Order of two Bloch levels at k = (1, 0, 0) in a face-centred orthorhombic lattice with space group Fmmm

A particle in the infinite continuum has H = −∇² + V, with

V = −4 C₁ + 2 C₂
C₁ = cos x cos y cos z
C₂ = cos 2x cos 2y

The coordinates are the phases bᵢ·r of the conventional cell's reciprocal basis, so ∇² = ∂x² + 1.5∂y² + 2∂z², with energies in units of ħ²b₁²/2m. Reciprocal vectors G = (h, j, l) have integer entries that are all even or all odd, and |G|² = h² + 1.5j² + 2l².

At Bloch vector k = (1, 0, 0), sector A is even under (x, y, z) → (−x, y, z), (−x, −y, z) and (x, y, −z). Sector B is even under (x, −y, −z) and (x, −y, z), and odd under (−x, y, z). Bound their lowest levels, E_A and E_B, and Δ = E_B − E_A.

Bounds are rounded outwards (lower ones down, upper ones up). Percentages, and bounds on Δ for this V, come from the printed numbers.

Term by term V ≥ −(4×1 + 2×1) = −6, and subdividing the cell proves V ≥ v = −3.01.

Sector A has symmetrized waves of kinetic energy 1, 3.5, 7, …, of which eight are needed.

function | kinetic energy t | mean square
f₁ = cos x | 1 | 1/2
f₂ = cos y cos z | 3.5 | 1/4
f₃ = cos x cos 2y | 7 | 1/4
f₄ = cos 2x cos y cos z | 7.5 | 1/8
f₅ = cos x cos 2z | 9 | 1/4
f₆ = cos 3x cos 2y | 15 | 1/4
f₇ = cos x cos 2y cos 2z | 15 | 1/8
f₈ = cos 2x cos 3y cos z | 19.5 | 1/8

C₁f₁ = (1/2) f₂ + (1/2) f₄
C₂f₁ = (1/2) f₃ + (1/2) f₆
Vf₁ = −2 f₂ + f₃ − 2 f₄ + f₆
C₁f₂ = (1/4) f₁ + (1/4) f₃ + (1/4) f₅ + (1/4) f₇
C₂f₂ = (1/2) f₄ + (1/2) f₈
Vf₂ = −f₁ − f₃ + f₄ − f₅ − f₇ + f₈

So f₁ has energy θ = 1, and squared couplings (after normalization) w₂ = 2²/2 = 2, w₃ = 1²/2 = 0.5, w₄ = 2²/4 = 1 and w₆ = 1²/2 = 0.5. Orthogonal to f₁ and f₂, H ≥ t + v ≥ 7 − 3.01 = 3.99. So E = 0.17 is a lower bound if the Schur complement of H − E on f₁ and f₂ is nonnegative. Each other function lowers that by at most the product of its couplings over t + v − E, which leaves 1/2 × [[a, b], [b, c]], with
a = 0.83 − 0.5/3.82 − 1/4.32 − 0.5/11.82 ≥ 0.425
c = 1.665 − 0.5/3.82 − 0.25/4.32 − 0.5/5.82 − 0.25/11.82 − 0.25/16.32 ≥ 1.353
|b| = |−1 + 0.5/3.82 + 0.5/4.32| ≤ 0.754
As a > 0 and ac ≥ b², E_A ≥ 0.17. From above, f₁ + u f₂ has energy (1 − 2 u + 1.75 u²)/(1 + 0.5 u²), and u = 0.64 gives E_A ≤ 0.37.

Sector B starts at t = 1, 7, 7.5, …, of which eleven are needed.

function | t | mean square
g₁ = sin x | 1 | 1/2
g₂ = sin x cos 2y | 7 | 1/4
g₃ = sin 2x cos y cos z | 7.5 | 1/8
g₄ = sin 3x | 9 | 1/2
g₅ = sin x cos 2z | 9 | 1/4
g₆ = sin 3x cos 2y | 15 | 1/4
g₇ = sin x cos 2y cos 2z | 15 | 1/8
g₈ = sin 3x cos 2z | 17 | 1/4
g₉ = sin 4x cos y cos z | 19.5 | 1/8
g₁₀ = sin 3x cos 2y cos 2z | 23 | 1/8
g₁₁ = sin 4x cos 3y cos z | 31.5 | 1/8

C₁g₁ = (1/2) g₃
C₂g₁ = −(1/2) g₂ + (1/2) g₆
Vg₁ = −g₂ − 2 g₃ + g₆
C₁g₃ = (1/8) g₁ + (1/8) g₂ + (1/8) g₄ + (1/8) g₅ + (1/8) g₆ + (1/8) g₇ + (1/8) g₈ + (1/8) g₁₀
C₂g₃ = (1/4) g₉ + (1/4) g₁₁
Vg₃ = −0.5 g₁ − 0.5 g₂ − 0.5 g₄ − 0.5 g₅ − 0.5 g₆ − 0.5 g₇ − 0.5 g₈ + 0.5 g₉ − 0.5 g₁₀ + 0.5 g₁₁

Here θ = 1, and w₂ = 1²/2 = 0.5, w₃ = 2²/4 = 1 and w₆ = 1²/2 = 0.5. Keeping g₁ and g₃, with E = 0.614 below 7 − 3.01:
a = 0.386 − 0.5/3.376 − 0.5/11.376 ≥ 0.1939
c = 1.7215 − 0.125/3.376 − 0.375/5.376 − 0.1875/11.376 − 0.125/13.376 − 0.0625/15.876 − 0.0625/19.376 − 0.0625/27.876 ≥ 1.5794
|b| = |−0.5 − 0.25/3.376 + 0.25/11.376| ≤ 0.5521
As a > 0 and ac ≥ b², E_B ≥ 0.614. From above, g₁ + u g₃ has energy (1 − u + 1.875 u²)/(1 + 0.25 u²), and u = 0.3 gives E_B ≤ 0.850.

So far 0.244 ≤ Δ ≤ 0.68, which already puts A lower. Now let P project on a sector's n functions of least kinetic energy, listed above or not. Ritz's upper bound ignores the rest. Schur's lower bound keeps the couplings to them, but lowers V to −3.01 among them. Aronszajn's lowers W = V + 3.01 ≥ 0 to WP(PWP)⁻¹PW, and also bounds the second level, which Temple's inequality needs.

sector | n | Ritz (upper) | Schur | Aronszajn | Temple | (upper − best lower)/splitting | time
A | 1 | 1.00 | −0.84 | −0.40 | −3.32 | 294% | 5 ms
A | 3 | 0.36 | 0.19 | 0.20 | −0.06 | 34% | 5 ms
A | 8 | 0.2476 | 0.2397 | 0.2402 | 0.2073 | 1.6% | 4 ms
A | 18 | 0.24132 | 0.24107 | 0.24107 | 0.23905 | 0.053% | 6 ms
A | 41 | 0.2410987 | 0.2410972 | 0.2410972 | 0.2410746 | 0.00032% | 9 ms
B | 1 | 1.00 | 0.55 | 0.60 | 0.35 | 84% | 4 ms
B | 3 | 0.746 | 0.708 | 0.709 | 0.663 | 7.8% | 4 ms
B | 7 | 0.7191 | 0.7161 | 0.7162 | 0.7098 | 0.61% | 4 ms
B | 16 | 0.71676 | 0.71660 | 0.71660 | 0.71596 | 0.034% | 5 ms
B | 38 | 0.71661839 | 0.71661805 | 0.71661805 | 0.71661499 | 7.2×10⁻⁵% | 8 ms

Hence 0.47551935 ≤ Δ ≤ 0.47552119, and A is lower. Among all the levels at this k (uncertified), E_A is band 1 and E_B is band 2.

First-order perturbation theory gives Δ = 0, missing the splitting. Second order gives 1 − 2/2.5 − 0.5/6 − 1/6.5 − 0.5/14 ≈ −0.073 for A, which is provably too low, by about 66% of |Δ|. For B it gives 1 − 0.5/6 − 1/6.5 − 0.5/14 ≈ 0.727, which is provably too high, by about 2.2% of |Δ|.

With λV in place of V, the two unrounded second-order sums predict Δ ≈ 0.8 λ².

λ | predicted | certified Δ
−1 | 0.800 | [0.892, 0.893]
0.25 | 0.0500 | [0.0447, 0.0448]
0.5 | 0.200 | [0.157, 0.158]
1 | 0.800 | [0.475, 0.476]
2 | 3.20 | [1.10, 1.11]
4 | 12.8 | [1.82, 1.83]